Lowest energy at 5/2 flux quanta per cell in a rectangular lattice with plane group p2gg

A spinless charge in the infinite plane has H = (−i∇ − A)² + V, with

V = 0.5 C₁ − 0.4 C₂
C₁ = cos x cos y
C₂ = sin x sin 2y

The coordinates are the phases bᵢ·r of the cell's reciprocal basis, so ∇² = ∂x² + 0.75∂y², with energies in units of ħ²b₁²/2m. Reciprocal vectors G = (h, j) have integer entries, and |G|² = h² + 0.75j². Lengths are in units of 1/b₁. The field B = curl A is uniform, and B times the cell's area is 2π × 5/2. Bound the bottom E₀ of the spectrum.

Bounds are rounded outwards (lower ones down, upper ones up) unless marked ≈, and the factors exp(−X/2) and √(1 − exp(−X)) below are rounded up. Percentages come from the printed numbers.

The cell's area is 4π²/√0.75, so B ≈ 0.344581, and without V the Landau levels are (2n + 1)B. Term by term V ≥ −(0.5×1 + 0.4×1) = −0.9, and subdividing the cell proves V ≥ v = −0.557. Hence E₀ ≥ B + v ≥ −0.213. By the diamagnetic inequality, E₀ is also at least its value with no field, which plane waves put above −0.046. To mix the two, let K = (−i∇ − A)² ≥ B and write H = 0.7K + (0.3K + V). The bracket is at least the bottom of −0.3∇² + V, which plane waves put above −0.136. So E₀ ≥ 0.7B − 0.136 ≥ 0.105, better than either.

Let P project on the lowest Landau level. It turns a wave exp(iG·r) into exp(−X/2) times a unitary, with X = |G|²/2B. These are the waves of V and V²:

wave | G² | sum of coefficients' sizes ≤ | X | exp(−X/2) ≤
C₁ | 1.75 | 1 | 2.54 | 0.281
C₂ | 4 | 1 | 5.804 | 0.055
C₃ = cos 2y | 3 | 1 | 4.35 | 0.114
C₄ = cos 2x | 4 | 1 | 5.804 | 0.055
C₅ = sin 2x sin y | 4.75 | 1 | 6.89 | 0.032
C₆ = cos 2x cos 2y | 7 | 1 | 10.2 | 0.007
C₇ = sin 2x sin 3y | 10.75 | 1 | 15.6 | 0.001
C₈ = cos 4y | 12 | 1 | 17.4 | 0.001
C₉ = cos 2x cos 4y | 16 | 1 | 23.2 | 0.001

So ‖PVP‖ ≤ 0.5×0.281 + 0.4×0.055 = 0.1625. Each wave leaks out of the level with amplitude √(1 − exp(−X)), so the squared coupling to higher levels is at most (0.5×0.96 + 0.4×0.999)² ≤ 0.774. It's also at most ‖PV²P‖, and
V² = 0.1025 + 0.0625 C₃ + 0.0225 C₄ − 0.1 C₅ + 0.0625 C₆ − 0.1 C₇ − 0.04 C₈ + 0.04 C₉
makes that at most 0.1025 + 0.0625×0.114 + 0.0225×0.055 + 0.1×0.032 + 0.0625×0.007 + 0.1×0.001 + 0.04×0.001 + 0.04×0.001 ≤ 0.115. The two blocks of H are at least B − 0.1625 ≥ 0.1820 and 3B + v ≥ 0.4767. The 2×2 matrix with that diagonal and squared coupling 0.115 gives E₀ ≥ −0.041, which is no improvement. From above, the level's Gaussian state damps each wave by exp(−X). Centred at (0, 1)π, where C₁ ≈ −1.00 and C₂ ≈ 0, it gives E₀ ≤ 0.306.

The unitaries for (1, 0) and (0, 1) commute up to exp(±2πi × 2/5), so they reduce to 5×5 clock and shift matrices, times phases exp(iθ₁) and exp(iθ₂). Now let P keep N levels. At each θ, Ritz's method gives an upper bound. Any E < (2N + 1)B + v is a lower one if no eigenvalue falls below it on subtracting [PV²P − (PVP)²]/[(2N + 1)B + v − E] (Schur). The best state's energy is stationary in θ, so a grid of half-spacing δ misses it by at most ½Σ|V(G)|(|h| + |j|)²δ² ≈ 2.80δ², an allowance that the lower bounds include.

N | (2N + 1)B + v | E₀ ≥ | E₀ ≤ | width/(B − E₀) | allowance for θ | time
1 | 0.48 | 0.035 | 0.240 | 148% | 0.0034 | 0.1 s
2 | 1.17 | 0.152 | 0.238 | 62% | 0.00038 | 1.4 s
4 | 2.54 | 0.197 | 0.222 | 18% | 0.00038 | 2.1 s
8 | 5.30 | 0.2051 | 0.2075 | 1.7% | 0.00038 | 4.0 s
20 | 13.57 | 0.20561 | 0.20601 | 0.29% | 0.00038 | 23 s

So 0.20561 ≤ E₀ ≤ 0.20601, and the lattice lowers the energy by between 0.13857 and 0.13898. The lowest level's upper bound alone finds 75% of the proved 0.13857. At other fields:

flux quanta | B | E₀ | B − E₀
0 | 0 | [−0.046, −0.045] | [0.045, 0.046]
2 | 0.2757 | [0.141, 0.142] | [0.133, 0.135]
5/2 | 0.344581 | [0.20561, 0.20601] | [0.13857, 0.13898]
6 | 0.82699 | [0.586, 0.588] | [0.238, 0.241]